Two protons and three neutrons in the 0g9/2 shell with a delta force: bounds on the lowest I = 17/2, T = 1/2 level

Two protons and three neutrons occupy one j = 9/2 orbit, a finite basis of 20 states, as in the simplest model of ⁸⁵Mo on a ⁸⁰Zr core. In MeV,
H = −2 n₀ − 2.06 n₁ − 0.48 n₂ − 0.9 n₃ − 0.25 n₄ − 0.73 n₅ − 0.15 n₆ − 0.8 n₇ − 0.08 n₈ − 1.45 n₉,
where n_J counts the pairs of angular momentum J = 0, …, 9 (isospin 1 for even J, 0 for odd). The pair energies are those of an attractive contact force whose spin-triplet strength is 2 times its singlet strength, scaled and rounded. Bound E, the lowest of the 18 levels with total spin I = 17/2 and isospin T = 1/2.

Bounds are rounded outwards (lower ones down, upper ones up), and the certificate's collected terms down. Gaps and percentages come from the printed numbers.

⟨H⟩ depends only on the mean n_J ≥ 0, so minimizing it under any conditions that every state obeys bounds E from below. There are 5·4/2 = 10 pairs, so E ≥ 10·(−2.06) = −20.6. Written as a sum over pairs, T² fixes Y = n₀ + n₂ + n₄ + n₆ + n₈ at T(T + 1)/2 + 3·5·3/8 = 6. Likewise I² fixes X = 2 n₁ + 6 n₂ + 12 n₃ + 20 n₄ + 30 n₅ + 42 n₆ + 56 n₇ + 72 n₈ + 90 n₉ at I(I + 1) + 5·3·j(j + 1) = 323/4 + 1485/4 = 452. These sum rules give −15.35, at n₀ = 85/18, n₈ = 23/18 and n₉ = 4.

The square of the rank-k multipole operator (k = 2, …, 9) can't be negative. Recoupled into pairs, it is G_k = 5 + 2 Σ R_k(J) n_J ≥ 0, with R_k(J) = −10(−1)^J{9/2 9/2 J; 9/2 9/2 k} (a 6j symbol). The isovector one (k ≥ 1) is G′_k = 15 + 2 (Σ_(J even) − 3 Σ_(J odd)) R_k(J) n_J ≥ 0. The SO(5) quasi-spin Casimir gives n₀ = [(5 − v)(21 − v)/4 + t(t + 1) − 3/4]/10 at seniority v and reduced isospin t. State counting allows (v, t) = (3, 3/2), (3, 1/2) and (5, 1/2), with n₀ = 6/5, 9/10 and 0, so n₀ ≤ 6/5.

Of these 18 inequalities the minimum violates seven. Each step imposes the violated one that raises the bound most. Only the closest runners-up are named, and bounds come from the unrounded minima.
1. Imposing n₀ ≤ 6/5 gives E ≥ −10.35, at n₀ = 6/5, n₁ ≈ 2.88, n₈ = 24/5 and n₉ ≈ 1.12. In its place, G₅ (which was −4.7) would give −12.73, G₇ (which was −4.5) would give −13.18 and G₉ (which was −4.4) would give −13.46.
2. G₃ = 5 − (6006 n₀ + 4550 n₁ + 2093 n₂ − 555 n₃ − 2429 n₄ − 2709 n₅ − 1120 n₆ + 1568 n₇ + 2940 n₈ − 1764 n₉)/3003 is −5.81 there. Imposing G₃ ≥ 0 gives E ≥ −10.17, at n₀ = 6/5, n₁ ≈ 0.5382, n₂ ≈ 3.125, n₈ ≈ 1.675 and n₉ ≈ 3.462. In its place, G₅ (which was −1.9) would give −10.28, G′₂ (which was −3.2) would give −10.29 and G′₉ (which was −1.5) would give −10.31.
3. G′₁ = 15 − (198 n₀ − 570 n₁ + 174 n₂ − 450 n₃ + 118 n₄ − 234 n₅ + 30 n₆ + 78 n₇ − 90 n₈ + 486 n₉)/99 is −5.3 there. Imposing G′₁ ≥ 0 gives E ≥ −10.11, at n₀ = 6/5, n₁ ≈ 0.908, n₂ ≈ 2.29, n₆ ≈ 0.750, n₈ ≈ 1.76 and n₉ ≈ 3.09.
Now all 18 hold. For a certificate, subtract the conditions with rounded multipliers, collect terms, and give all 10 pairs the lowest coefficient:
H ≥ H − 1.362 (6/5 − n₀) − 0.09137 G₃ − 0.01053 G′₁ − 1.56 (Y − 6) − 0.006025 (X − 452)
≥ 9.8341 − 1.9942 n₀ − 1.9943 n₁ − 1.9940 n₂ − 1.0371 n₃ − 1.9919 n₄ − 1.0181 n₅ − 1.9940 n₆ − 1.0814 n₇ − 1.9940 n₈ − 1.9943 n₉
≥ 9.8341 − 10·1.9943 ≥ −10.11.
Leaving out one group at a time, the linear program falls to −11.25 without seniority, to −10.29 without the odd-rank G_k and to −10.17 without the G′_k, and can spare the even-rank G_k.

Trial states in this sector bound E from above. One of greatest G₂, with n_J ≈ 0.46, 0.40, 1.52, 0.49, 1.34, 0.38, 1.02, 0.27, 1.66, 2.45, gives E ≤ −7.59. The best I = 17/2, T = 1/2 vector in 136 determinants (20 ms), with n_J ≈ 0.90, 0.44, 0.86, 0.35, 1.32, 0.41, 1.19, 0.67, 1.73, 2.11, gives E ≤ −7.99. The best vector's excess of 2.12 MeV over −10.11 comes from the certificate's terms (multiplier times value in the unrounded state), led by 0.9129·0.675 for n₇ (29%), 1.362·0.303 for (6/5 − n₀) (19%), 0.9762·0.414 for n₅ (19%), 0.9572·0.355 for n₃ (16%) and 0.09137·3.07 for G₃ (13%).

For O of the form a†a†a† (T1) or a†a†a (T2), the three-body terms of O†O + OO† ≥ 0 cancel, which leaves 49 matrix conditions on the n_J, of size ≤ 10. Step 3 violates nine, above all T2 at rank 11/2 and isospin 1/2. That one implies −27 n₀ + 96 n₁ − 20 n₂ + 143 n₃ + 6 n₄ + 73 n₅ + 16 n₆ + 38 n₇ + 30 n₈ − 40 n₉ ≥ 0, where step 3 has −50, and this cut alone gives −10.08. With all 49, a minimum (uncertified) has n_J ≈ 1.20, 1.03, 1.21, 0.00, 1.28, 0.00, 0.25, 0.25, 2.06, 2.72.
conditions | E ≥ | gap | time
sum rules | −15.35 | 321% | <1 ms
linear program | −10.11 | 93% | 2 ms
+ T1 | −10.11 | 93% | 20 ms
+ T2 | −9.78 | 78% | 70 ms
Gaps to the upper bound are shares of the 2.29 MeV of binding below −5.70, the mean energy of all T = 1/2 states. So −9.78 ≤ E ≤ −7.99 MeV, with the lower bound from the T2 row, whose own certificate isn't printed.

Nearby spins have these numbers of levels, two lower bounds and upper bound.
I | levels | linear program | + T1, T2 | E ≤
9/2 | 19 | −11.54 | −10.74 | −9.65
11/2 | 20 | −10.38 | −10.15 | −8.62
13/2 | 21 | −10.30 | −10.04 | −8.66
15/2 | 19 | −10.21 | −9.92 | −7.91
17/2 | 18 | −10.11 | −9.78 | −7.99
19/2 | 16 | −9.59 | −9.27 | −7.47
21/2 | 14 | −9.87 | −9.42 | −7.62
23/2 | 11 | −9.32 | −8.92 | −7.57
The lowest T = 1/2 level lies at or below −9.65. Run on all 19 possible spins, listed or not, the linear program leaves I = 1/2, 3/2, 5/2, 7/2, 9/2, 11/2, 13/2, 15/2, 17/2 or 21/2 for it, the least bound among the rest being −9.59 at I = 19/2. Adding T1 and T2 leaves I ≤ 17/2, the least bound among the rest being −9.42 at I = 21/2.